Order of two Bloch levels at X in a rectangular lattice with plane group pg

A particle in the infinite continuum has H = −∇² + V, with

V = −0.6 C₁ − 0.6 C₂ − 0.4 C₃
C₁ = cos x
C₂ = sin x cos y
C₃ = cos x sin 2y

The coordinates are the phases bᵢ·r of the cell's reciprocal basis, so ∇² = ∂x² + 0.75∂y², with energies in units of ħ²b₁²/2m. Reciprocal vectors G = (h, j) have integer entries, and |G|² = h² + 0.75j².

At Bloch vector k = (1/2, 0), sector A is odd under (x, y) → (−x, y + π). Sector B is even under (−x, y + π). Bound their lowest levels, E_A and E_B, and Δ = E_B − E_A.

Bounds are rounded outwards (lower ones down, upper ones up). Percentages, and bounds on Δ for this V, come from the printed numbers.

Term by term V ≥ −(0.6×1 + 0.6×1 + 0.4×1) = −1.6, and subdividing the cell proves V ≥ v = −1.1.

Sector A has symmetrized waves of kinetic energy 0.25, 1, 1, …, of which twelve are needed.

function | kinetic energy t | mean square
f₁ = sin(x/2) | 0.25 | 1/2
f₂ = cos(x/2) cos y | 1 | 1/4
f₃ = cos(x/2) sin y | 1 | 1/4
f₄ = sin(3x/2) | 2.25 | 1/2
f₅ = cos(3x/2) cos y | 3 | 1/4
f₆ = cos(3x/2) sin y | 3 | 1/4
f₇ = sin(x/2) sin 2y | 3.25 | 1/4
f₈ = sin(x/2) cos 2y | 3.25 | 1/4
f₉ = sin(3x/2) sin 2y | 5.25 | 1/4
f₁₀ = sin(3x/2) cos 2y | 5.25 | 1/4
f₁₁ = cos(x/2) sin 3y | 7 | 1/4
f₁₂ = cos(3x/2) sin 3y | 9 | 1/4

C₁f₁ = −(1/2) f₁ + (1/2) f₄
C₂f₁ = (1/2) f₂ − (1/2) f₅
C₃f₁ = −(1/2) f₇ + (1/2) f₉
Vf₁ = 0.3 f₁ − 0.3 f₂ − 0.3 f₄ + 0.3 f₅ + 0.2 f₇ − 0.2 f₉
C₁f₂ = (1/2) f₂ + (1/2) f₅
C₂f₂ = (1/4) f₁ + (1/4) f₄ + (1/4) f₈ + (1/4) f₁₀
C₃f₂ = (1/4) f₃ + (1/4) f₆ + (1/4) f₁₁ + (1/4) f₁₂
Vf₂ = −0.15 f₁ − 0.3 f₂ − 0.1 f₃ − 0.15 f₄ − 0.3 f₅ − 0.1 f₆ − 0.15 f₈ − 0.15 f₁₀ − 0.1 f₁₁ − 0.1 f₁₂

So f₁ has energy θ = 0.25 + 0.3 = 0.55, and squared couplings (after normalization) w₂ = 0.3²/2 = 0.045, w₄ = 0.3² = 0.09, w₅ = 0.3²/2 = 0.045, w₇ = 0.2²/2 = 0.02 and w₉ = 0.2²/2 = 0.02. Orthogonal to f₁ and f₂, H ≥ t + v ≥ 1 − 1.1 = −0.1. So E = −0.117 is a lower bound if the Schur complement of H − E on f₁ and f₂ is nonnegative. Each other function lowers that by at most the product of its couplings over t + v − E, which leaves 1/2 × [[a, b], [b, c]], with
a = 0.667 − 0.09/1.267 − 0.045/2.017 − 0.02/2.267 − 0.02/4.267 ≥ 0.5601
c = 0.4085 − 0.005/0.017 − 0.0225/1.267 − 0.05/2.017 − 0.01125/2.267 − 0.01125/4.267 − 0.005/6.017 − 0.005/8.017 ≥ 0.0627
|b| = |−0.15 − 0.045/1.267 + 0.045/2.017| ≤ 0.1633
As a > 0 and ac ≥ b², E_A ≥ −0.117. From above, f₁ + u f₂ has energy (0.55 − 0.3 u + 0.35 u²)/(1 + 0.5 u²), and u = 1 gives E_A ≤ 0.400.

Sector B starts at t = 0.25, 1, 1, …, of which twelve are needed.

function | t | mean square
g₁ = cos(x/2) | 0.25 | 1/2
g₂ = sin(x/2) sin y | 1 | 1/4
g₃ = sin(x/2) cos y | 1 | 1/4
g₄ = cos(3x/2) | 2.25 | 1/2
g₅ = sin(3x/2) sin y | 3 | 1/4
g₆ = sin(3x/2) cos y | 3 | 1/4
g₇ = cos(x/2) cos 2y | 3.25 | 1/4
g₈ = cos(x/2) sin 2y | 3.25 | 1/4
g₉ = cos(3x/2) cos 2y | 5.25 | 1/4
g₁₀ = cos(3x/2) sin 2y | 5.25 | 1/4
g₁₁ = sin(x/2) sin 3y | 7 | 1/4
g₁₂ = sin(3x/2) sin 3y | 9 | 1/4

C₁g₁ = (1/2) g₁ + (1/2) g₄
C₂g₁ = (1/2) g₃ + (1/2) g₆
C₃g₁ = (1/2) g₈ + (1/2) g₁₀
Vg₁ = −0.3 g₁ − 0.3 g₃ − 0.3 g₄ − 0.3 g₆ − 0.2 g₈ − 0.2 g₁₀
C₁g₃ = −(1/2) g₃ + (1/2) g₆
C₂g₃ = (1/4) g₁ − (1/4) g₄ + (1/4) g₇ − (1/4) g₉
C₃g₃ = −(1/4) g₂ + (1/4) g₅ − (1/4) g₁₁ + (1/4) g₁₂
Vg₃ = −0.15 g₁ + 0.1 g₂ + 0.3 g₃ + 0.15 g₄ − 0.1 g₅ − 0.3 g₆ − 0.15 g₇ + 0.15 g₉ + 0.1 g₁₁ − 0.1 g₁₂

Here θ = 0.25 − 0.3 = −0.05, and w₃ = 0.3²/2 = 0.045, w₄ = 0.3² = 0.09, w₆ = 0.3²/2 = 0.045, w₈ = 0.2²/2 = 0.02 and w₁₀ = 0.2²/2 = 0.02. Keeping g₁ and g₃, with E = −0.183 below 1 − 1.1:
a = 0.133 − 0.09/1.333 − 0.045/2.083 − 0.02/2.333 − 0.02/4.333 ≥ 0.0306
c = 0.7415 − 0.005/0.083 − 0.0225/1.333 − 0.05/2.083 − 0.01125/2.333 − 0.01125/4.333 − 0.005/6.083 − 0.005/8.083 ≥ 0.6315
|b| = |−0.15 + 0.045/1.333 − 0.045/2.083| ≤ 0.1379
As a > 0 and ac ≥ b², E_B ≥ −0.183. From above, g₁ + u g₃ has energy (−0.05 − 0.3 u + 0.65 u²)/(1 + 0.5 u²), and u = 0.22 gives E_B ≤ −0.082.

So far −0.583 ≤ Δ ≤ 0.035, which leaves the order open. Now let P project on a sector's n functions of least kinetic energy, listed above or not. Ritz's upper bound ignores the rest. Schur's lower bound keeps the couplings to them, but lowers V to −1.1 among them. Aronszajn's lowers W = V + 1.1 ≥ 0 to WP(PWP)⁻¹PW, and also bounds the second level, which Temple's inequality needs.

sector | n | Ritz (upper) | Schur | Aronszajn | Temple | (upper − best lower)/splitting | time
A | 1 | 0.55 | −0.18 | −0.14 | no bound | 153% | 3 ms
A | 3 | 0.39 | 0.22 | 0.24 | −0.83 | 33% | 3 ms
A | 8 | 0.3127 | 0.3034 | 0.3038 | 0.1717 | 2.0% | 3 ms
A | 19 | 0.305050 | 0.305035 | 0.305036 | 0.304474 | 0.0031% | 4 ms
A | 43 | 0.30503712 | 0.30503707 | 0.30503707 | 0.30503320 | 1.1×10⁻⁵% | 6 ms
B | 1 | −0.05 | −0.34 | −0.29 | no bound | 53% | 3 ms
B | 3 | −0.082 | −0.181 | −0.170 | −0.246 | 20% | 3 ms
B | 8 | −0.1409 | −0.1472 | −0.1468 | −0.1625 | 1.3% | 3 ms
B | 19 | −0.145942 | −0.145968 | −0.145967 | −0.146174 | 0.0055% | 4 ms
B | 43 | −0.14596566 | −0.14596568 | −0.14596568 | −0.14596591 | 4.4×10⁻⁶% | 7 ms

Hence −0.45100280 ≤ Δ ≤ −0.45100273, and B is lower. Among all the levels at this k (uncertified), E_A is band 2 and E_B is band 1.

First-order perturbation theory gives Δ = −0.6. Second order gives 0.55 − 0.045/0.75 − 0.09/2 − 0.045/2.75 − 0.02/3 − 0.02/5 ≈ 0.418 for A, which is provably too high, by about 25% of |Δ|. For B it gives −0.05 − 0.045/0.75 − 0.09/2 − 0.045/2.75 − 0.02/3 − 0.02/5 ≈ −0.182, which is provably too low, by about 8.0% of |Δ|.

With λV in place of V, second order predicts Δ ≈ −0.6 λ.

λ | predicted | certified Δ
−1 | 0.600 | [0.451, 0.452]
0.25 | −0.150 | [−0.149, −0.148]
0.5 | −0.300 | [−0.284, −0.283]
1 | −0.600 | [−0.452, −0.451]
2 | −1.20 | [−0.425, −0.424]
4 | −2.40 | [−0.259, −0.258]